³¹Al in Elliott's model with spin–orbit coupling: Casimir bounds

³¹Al is modelled as five protons and ten neutrons in the sd shell, a finite basis of six oscillator orbitals, outside ¹⁶O. In MeV,
H = −0.02 Q·Q − 0.5 Σl·s,
where Q = Σ √(16π/5) r²Y₂ is Elliott's quadrupole operator within the shell (oscillator length 1), and Σl·s is the spin–orbit coupling. Bound the ground-state energy E.

Bounds are rounded outwards (lower ones down, upper ones up). Gaps come from the printed numbers.

E is at least the sum of the terms' separate minima, which group theory bounds. Q·Q = 4C − 3L(L + 1) ≤ 4C, with the SU(3) Casimir C = λ² + μ² + λμ + 3λ + 3μ. The orbital symmetry is a Young diagram of 15 boxes, with at most four columns (for the four spin–isospin states), the first two holding at least 10. Its greatest C comes from giving its rows to orbitals (n_z, n_x, n_y) in an extreme order, with λ = Σ(n_z − n_x) and μ = Σ(n_x − n_y). For [4 4 3 2 2],
4·(2,0,0) + 4·(1,1,0) + 3·(0,2,0) + 2·(1,0,1) + 2·(0,1,1) = (14, 12, 4), so (λ, μ) = (2, 8) and C = 114.
Another order gives 4·(2,0,0) + 4·(1,1,0) + 3·(1,0,1) + 2·(0,2,0) + 2·(0,1,1) = (15, 10, 5), so (λ, μ) = (5, 5) and C = 105.
The best eight of the ten diagrams are:
diagram | quanta | (λ, μ) | C | −0.08 C
[4 4 3 2 2] | (14, 12, 4) | (2, 8) | 114 | −9.12
[4 4 3 2 1 1] | 4·(2,0,0) + 4·(1,1,0) + 3·(1,0,1) + 2·(0,2,0) + (0,1,1) + (0,0,2) = (15, 9, 6) | (6, 3) | 90 | −7.2
[4 3 3 3 2] | 4·(2,0,0) + 3·(1,1,0) + 3·(1,0,1) + 3·(0,2,0) + 2·(0,1,1) = (14, 11, 5) | (3, 6) | 90 | −7.2
[4 4 2 2 2 1] | 4·(2,0,0) + 4·(1,1,0) + 2·(1,0,1) + 2·(0,2,0) + 2·(0,1,1) + (0,0,2) = (14, 10, 6) | (4, 4) | 72 | −5.76
[4 3 3 3 1 1] | 4·(2,0,0) + 3·(1,1,0) + 3·(1,0,1) + 3·(0,2,0) + (0,1,1) + (0,0,2) = (14, 10, 6) | (4, 4) | 72 | −5.76
[4 3 3 2 2 1] | 4·(2,0,0) + 3·(1,1,0) + 3·(1,0,1) + 2·(0,2,0) + 2·(0,1,1) + (0,0,2) = (14, 9, 7) | (5, 2) | 60 | −4.8
[3 3 3 3 3] | 3·(2,0,0) + 3·(1,1,0) + 3·(1,0,1) + 3·(0,2,0) + 3·(0,1,1) = (12, 12, 6) | (0, 6) | 54 | −4.32
[4 3 2 2 2 2] | 4·(2,0,0) + 3·(1,1,0) + 2·(1,0,1) + 2·(0,2,0) + 2·(0,1,1) + 2·(0,0,2) = (13, 9, 8) | (4, 1) | 36 | −2.88

Next, l·s is 1 in d5/2, 0 in s1/2 and −3/2 in d3/2. Filling in that order with protons and with neutrons, Σl·s ≤ [5·1] + [6·1 + 2·0 + 2·(−3/2)] = 8. Together, E ≥ −9.12 − 0.5·8 = −13.12 MeV.

The density-matrix conditions DQG (⟨O†O⟩ ≥ 0 for O quadratic in the nucleon operators) and T1, T2 (⟨O†O + OO†⟩ ≥ 0 for cubic O), averaged over isospin with ⟨T²⟩ ≥ 35/4, treat the terms together. The caps Q·Q ≤ 456 and Σl·s ≤ 8 can be added to them. Gaps to the best upper bound are shares of the quadrupole energy's cap, 9.12 MeV, and the relaxations' means are uncertified.
method | bound | gap | ⟨Q·Q⟩ | ⟨Σl·s⟩ | time
separate minima | ≥ −13.12 | 36% | – | – | –
DQG | ≥ −14.24 | 48% | 682.83 | 1.16 | 90 ms
DQG, caps | ≥ −12.03 | 24% | 456.00 | 5.81 | 90 ms
DQG, T1, T2 | ≥ −11.54 | 19% | 496.20 | 3.21 | 0.8 s
DQG, T1, T2, caps | ≥ −11.40 | 17% | 456.00 | 4.56 | 0.8 s
Hartree–Fock | ≤ −8.93 | – | 358.01 | 3.54 | 0.2 s
diagonalization | ≤ −9.83 | – | 405.15 | 3.47 | 0.9 s

The DQG optimum exceeds Q·Q's cap by 226.83. Adding one cap alone raises its bound to −12.03 for Q·Q, and the other changes nothing to these digits. With T1 and T2, the optimum exceeds Q·Q's cap by 40.2. Bounding only the mean of T² admits states of lower isospin, for which these caps needn't hold. In the best trial state, the terms fall short of their caps by 0.02·(456 − 405.15) ≈ 1.02 MeV (Q·Q) and 0.5·(8 − 3.47) ≈ 2.27 MeV (Σl·s). In all, −11.40 ≤ E ≤ −9.83 MeV, with the lower bound from the row for DQG, T1, T2 and caps, whose own certificate isn't printed. Since no other term can pass its cap, the ground state has ⟨Q·Q⟩ ≥ (9.83 − 0.5·8)/0.02 ≥ 291.